Slowest relaxation of exchange of quanta between equally spaced levels

N particles react by
A + C ⇌ 2B, k = 4 forward, 9 back
A + D ⇌ B + C, k = 2 forward, 1 back
A + E ⇌ B + D, k = 4 forward, 18 back
A + E ⇌ 2C, k = 1 forward, 1 back
B + D ⇌ 2C, k = 18 forward, 4 back
B + E ⇌ C + D, k = 1 forward, 2 back
C + E ⇌ 2D, k = 1 forward, 9 back
at rates k·nn′/N, or k·n(n − 1)/N for like reactants. Bound the master equation's least nonzero decay rate Δ, over all compositions, as N → ∞.

All bounds are rounded outwards (lower ones down, upper ones up). The percentage width comes from the printed bounds.

Write dp/dt = −Hp/N. Detailed balance holds at A:B:C:D:E = 3:2:3:1:3, so H is similar to a sum of positive terms hᵢⱼ, one for each pair of particles. It conserves n(B) + 2n(C) + 3n(D) + 4n(E). Two particles: H = [[4,−18], [−4,18]] on AC,BB; H = [[2,−1], [−2,1]] on AD,BC; H = [[5,−18,−2], [−4,36,−8], [−1,−18,10]] on AE,BD,CC; H = [[1,−2], [−1,2]] on BE,CD; H = [[1,−18], [−1,18]] on CE,DD; and H = 0 on any other pair. So a pair term has norm at most 42.181.

Upper bounds. The fractions obey a′ = −4ac − 2ad − 5ae + 9b² + bc + 18bd + c², b′ = 8ac + 2ad + 4ae − 18b² − bc − 36bd − be + 4c² + 2cd, c′ = −4ac + 2ad + 2ae + 9b² − bc + 36bd + be − 10c² − 2cd − ce + 9d², d′ = −2ad + 4ae + bc − 36bd + be + 4c² − 2cd + 2ce − 18d², e′ = −5ae + 18bd − be + c² + 2cd − ce + 9d². Near an equilibrium, linear observables are eigenfunctions up to an error of order 1/√N, so each nonzero eigenvalue x of the linearized dynamics is at least Δ. Among the species present, its matrix is minus the Jacobian. For absent species it is instead minus the rate matrix of one such particle in that background, which counts as lost when a reaction leaves two of them. A search for equilibria with low x gave these examples. By composition A:B:C:D:E,
1:0:0:0:0 has [[0,0,0,0,0], [0,0,0,0,0], [0,0,4,0,0], [0,0,0,2,0], [0,0,0,0,5]], x²(x − 2)(x − 4)(x − 5) = 0, so Δ ≤ 2.
0:0:0:0:1 has [[5,0,0,0,0], [0,1,0,0,0], [0,0,1,0,0], [0,0,0,0,0], [0,0,0,0,0]], x²(x − 1)²(x − 5) = 0, so Δ ≤ 1.
1:4:36:72:1296 has [[6768,−1404,−72,−70,5], [−5616,4068,−436,70,0], [−2592,−3924,2168,−1370,30], [−5040,1260,−2740,2810,−80], [6480,0,1080,−1440,45]]/1409, so Δ ≤ 1.794.
3:2:3:1:3 has [[29,−57,4,−30,15], [−38,114,−48,60,−10], [4,−72,79,−90,−5], [−10,30,−30,120,−20], [15,−15,−5,−60,20]]/12, x²(144x³ − 4344x² + 36045x − 88825) = 0, so Δ ≤ 4.793.
3:4:12:8:48 has [[304,−228,−16,−66,15], [−304,492,−132,114,−8], [−64,−396,320,−270,2], [−176,228,−180,462,−40], [240,−96,8,−240,31]]/75, x²(140625x³ − 3016875x² + 18649950x − 34743352) = 0, so Δ ≤ 3.662.

Lower bounds. H² sums products of pair terms that coincide (≥ 0), share one particle (T) or are disjoint (R ≥ 0). If T + tR ≥ κH for n particles and some fixed t, averaging over the n-subsets of N particles gives T + tR(n − 3)/(N − 3) ≥ κH(N − 2)/(n − 2). For large N the left side is at most H², so Δ ≥ κ/(n − 2). For n = 3, κ is the least generalized eigenvalue away from the zero mode. On the worst classes of connected states on which H acts:
AAD,ABC,BBB: H = [[4,−1,0], [−4,5,−54], [0,−4,54]], T = [[8,−6,54], [−24,154,−1998], [16,−148,1944]], κ² − 38κ + 68 = 0, κ = 19 − √293
AAE,ABD,ACC,BBC: H = [[10,−18,−2,0], [−8,38,−8,−2], [−2,−18,18,−18], [0,−2,−8,20]], T = [[50,−126,−26,72], [−56,218,−56,34], [−26,−126,194,−252], [32,34,−112,146]], 65κ³ − 1100κ² + 3651κ + 3792 = 0, κ = −0.8241
ABE,ACD,BBD,BCC: H = [[6,−2,−36,−2], [−1,8,−18,−2], [−4,−4,90,−8], [−1,−2,−36,12]], T = [[82,126,−1944,142], [63,42,−1260,112], [−216,−280,5184,−440], [71,112,−1980,186]], 63κ³ − 3568κ² − 5155κ + 35504 = 0, κ = −3.805
ACE,ADD,BBE,BCD,CCC: H = [[10,−18,−18,−18,−6], [−1,22,0,−1,0], [−4,0,20,−2,0], [−4,−4,−2,39,−24], [−1,0,0,−18,30]], T = [[62,−162,−108,−18,−150], [−9,152,20,−40,30], [−24,80,74,−40,72], [−4,−160,−40,512,−552], [−25,90,54,−414,600]], 1480κ⁴ − 53427κ³ + 571648κ² − 2286453κ + 2801664 = 0, κ = 2.208
ADE,BCE,BDD,CCD: H = [[7,−1,−36,−2], [−2,3,−18,−4], [−4,−1,90,−8], [−1,−1,−36,14]], T = [[92,31,−1998,136], [62,8,−1116,92], [−222,−62,5184,−460], [68,23,−2070,232]], 14κ³ − 843κ² + 1916κ + 9746 = 0, κ = −2.416
AEE,BDE,CCE,CDD: H = [[10,−18,−2,0], [−8,37,−8,−4], [−2,−18,12,−18], [0,−1,−2,22]], T = [[50,−108,−14,108], [−48,146,−8,−80], [−14,−18,44,−198], [12,−20,−22,170]], 137κ³ − 2032κ² + 8013κ − 8274 = 0, κ = 1.637
BEE,CDE,DDD: H = [[2,−2,0], [−2,3,−54], [0,−1,54]], T = [[2,−4,108], [−4,42,−2052], [2,−38,1944]], κ² − 37κ + 34 = 0, κ = (37 − 3√137)/2
CEE,DDE: H = [[2,−18], [−2,18]], T = [[2,−18], [−2,18]], κ = 1
That proves nothing.
For n = 4, t = 1, κ is the least generalized eigenvalue away from the zero mode. On the worst classes of connected states on which H acts:
ABEE,ACDE,ADDD,BBDE,BCCE,BCDD,CCCD: H = [[12,−2,0,−36,−2,0,0], [−2,14,−54,−18,−2,−36,−6], [0,−1,60,0,0,−1,0], [−8,−4,0,92,−8,−4,0], [−2,−2,0,−36,15,−18,−6], [0,−4,−6,−2,−2,95,−24], [0,−1,0,0,−1,−36,36]], T + R = [[236,102,108,−2232,124,252,24], [102,262,−2754,−1296,174,−2142,234], [2,−51,2616,20,4,−116,30], [−496,−288,240,5694,−464,−448,168], [124,174,216,−2088,270,−1206,156], [28,−238,−696,−224,−134,6702,−2028], [4,39,270,126,26,−3042,1416]], κ = −0.7733
ADEE,BCEE,BDDE,CCDE,CDDD: H = [[12,−1,−36,−2,0], [−2,5,−18,−4,0], [−8,−2,91,−8,−6], [−2,−2,−36,16,−54], [0,0,−1,−2,60]], T + R = [[234,62,−2214,122,324], [124,24,−1170,76,324], [−492,−130,5530,−460,−456], [122,38,−2070,368,−2862], [12,6,−76,−106,2670]], κ = −1.323
That proves nothing.

Lower bounds on Δ as n grows. Knabe's version uses only the n-particle gap ε and the pair term's norm, and the other columns are κ/(n − 2):
n | largest matrix | gap ε of H ≥ | Knabe (ε − 42.181)/(n − 2) | t = 0 | t = 1 | t = 100 | seconds
3 | 5 | 3.96 | none | fails (≈ −3.8) | fails (≈ −3.8) | fails (≈ −3.8) | 0.04
4 | 8 | 4.921 | none | fails (≈ −0.92) | fails (≈ −0.66) | 0.943 | 0.07
5 | 12 | 5.882 | none | fails (≈ −0.24) | 0.134 | 0.943 | 0.1
7 | 24 | 7.804 | none | 0.345 | 0.819 | 0.943 | 0.2
10 | 55 | 10.68 | none | 0.661 | 0.943 | 0.943 | 0.5
15 | 150 | 15.49 | none | 0.835 | 0.944 | 0.944 | 2

So 0.944 ≤ Δ ≤ 1, a width of 5.6% of the upper bound. A worst state (uncertified) at n = 15, t = 100 has mean composition ≈0:6:1:1:92%, against 0:0:0:0:100% for the best equilibrium above.